Two-sided bounds on the ionization energies of dichlorine peroxide

Dichlorine peroxide, Cl₂O₂, has the SMILES ClOOCl, whose order numbers its heavy atoms. The conformer taken has these (x, y, z) in Å and their images under (x, y) → (−x, −y): Cl1 (−0.10, 1.67, −0.62), O2 (0.41, 0.54, 0.62). Ĥ is the Coulomb Hamiltonian of 8 electrons (42 more are frozen) in 8 orbitals: 11b² 12a² 13a² 12b² of Hartree–Fock (RHF) in cc-pVDZ, and the span of their 4 most occupied MP2 natural virtuals. Its rounded integrals define a finite-basis problem, not the continuum one. Energies are in eV, with totals counted from E(RHF) = −1068.477 Eh. The Fock levels are 11b −13.72, 12a −13.43, 13a −12.84, 12b −12.71, 14a 22.56, 13b 23.34, 15a 25.42 and 14b 25.53. Percentages are uncertified weights of vectors in excitations i → a of the RHF determinant (only the largest are listed).

ψ is the lowest of 900 ¹A states (in C₂). Bound the vertical ionization energies I₁ ≤ I₂ ≤ …, counted within each symmetry, to ²B and ²A states of Cl₂O₂⁺ in the same orbitals, with trial spaces of up to n + 1 holes and n particles (1h, 2h1p, …) and sharp floors under higher levels. Bounds are rounded outwards. Widths are taken from the printed bounds; other table entries, intermediate steps and diagnostics use unrounded values.

As exceptions, the intervals for I + ε and comparisons between bounds come from the printed numbers. In the tables, the Ritz value θ₁ is an upper bound, and so is rounded up.

A converged Temple bound fixes ψ's energy at −1.0030. Counted from there, Ritz values θ_j are upper bounds on I_j. Let W be the Gram matrix of their residuals, with W₁₁ = σ₁². Let β_m be level m + 1, rounded down after an untimed diagonalization and proved by a Cholesky factorization, so that I_(m+1) ≥ β_m. If θ_m < β_m, the eigenvalues of the m×m matrix θ_j δ_jk − W_jk/√((β_m − θ_j)(β_m − θ_k)) are lower bounds on I₁ to I_m (Lehmann; Temple for m = 1).

²B has 1176 states, beginning with 99% 12b hole, 99% 11b hole, 32% 12a 12b → 14a and 28% 11b 13a → 14a, and β₁ = 14.02, β₂ = 36.02 and β₃ = 36.44. The bare 12b hole has θ = 12.707 + 1.003, and 1.3% of its variance is from 2h1p terms; its largest part is 14% 11b 12a 12b → 14a 13b. At 3h2p, θ₁ = 12.859, θ₂ = 14.032, W₁₁ = 0.8984, W₂₂ = 0.6058 and |W₁₂| = 0.01970. Temple gives I₁ ≥ 12.859 − 0.8984/(14.02 − 12.859) ≈ 12.08. For m = 2 the diagonal is 12.859 − 0.8984/23.161 = 12.82 and 14.032 − 0.6058/21.988 = 14.00, and the coupling 0.01970/√(23.161×21.988) = 0.000873, so I₁ ≥ 12.82 and I₂ ≥ 14.00.
space | size | ms | θ₁ | σ₁ | I₁ ≥ (m = 1) | I₁ ≥ (m = 2) | I₁ ≥ (m = 3) | I₂ without β₁
1h | 2 | 3 | 13.71 | 7.08 | −148 | 11.46 | – | [12.80, 14.73]
2h1p | 34 | 3 | 13.69 | 7.02 | −136 | 11.48 | – | [12.83, 14.70]
3h2p | 206 | 5 | 12.859 | 0.948 | 12.085 | 12.820 | −2379 | [14.004, 14.032]
4h3p | 588 | 30 | 12.859 | 0.915 | 12.138 | 12.822 | 12.822 | [14.007, 14.031]
5h4p | 970 | 120 | 12.8511 | 0.0538 | 12.8486 | 12.8509 | 12.8509 | [14.0261, 14.0263]
At 1h, m = 2 is 72 times as tight as Temple. At 3h2p, m = 3 is 3100 times looser than Temple.

²A has 1176 states, beginning with 98% 13a hole, 99% 12a hole, 31% 11b 12b → 14a and 27% 12a 13a → 14a, and β₁ = 13.71, β₂ = 36.03 and β₃ = 36.43. The bare 13a hole has θ = 12.839 + 1.003, and 1.2% of its variance is from 2h1p terms; its largest part is 14% 11b 12a 13a → 14a 13b. At 3h2p, Temple gives I₁ ≥ 12.970 − 0.9767²/(13.71 − 12.970) ≈ 11.68.
space | size | ms | θ₁ | σ₁ | I₁ ≥ (m = 1) | I₁ ≥ (m = 2) | I₁ ≥ (m = 3) | I₂ without β₁
1h | 2 | 2 | 13.85 | 7.20 | – | 11.50 | – | [12.46, 14.44]
2h1p | 34 | 2 | 13.83 | 7.14 | – | 11.52 | – | [12.49, 14.42]
3h2p | 206 | 4 | 12.970 | 0.977 | 11.680 | 12.928 | – | [13.694, 13.723]
4h3p | 588 | 26 | 12.970 | 0.946 | 11.761 | 12.930 | 12.931 | [13.696, 13.722]
5h4p | 970 | 110 | 12.9617 | 0.0568 | 12.9573 | 12.9614 | 12.9614 | [13.7166, 13.7168]
At 4h3p, m = 3 is 31 times as tight as Temple.

The best bounds, including those from β, compare with Koopmans' theorem (ε is the Fock level, as rounded) as follows, for the distinct tabulated levels enclosed to within 2 eV:
state | largest part | I | width/I | Koopmans' −ε | I + ε
1 ²B | 99% 12b hole | [12.8509, 12.8511] | 0.0016% | 12.71 | [0.1409, 0.1411]
1 ²A | 98% 13a hole | [12.9614, 12.9617] | 0.0023% | 12.84 | [0.1214, 0.1217]
2 ²A | 99% 12a hole | [13.7166, 13.7168] | 0.0015% | 13.43 | [0.2866, 0.2868]
2 ²B | 99% 11b hole | [14.0261, 14.0263] | 0.0014% | 13.72 | [0.3061, 0.3063]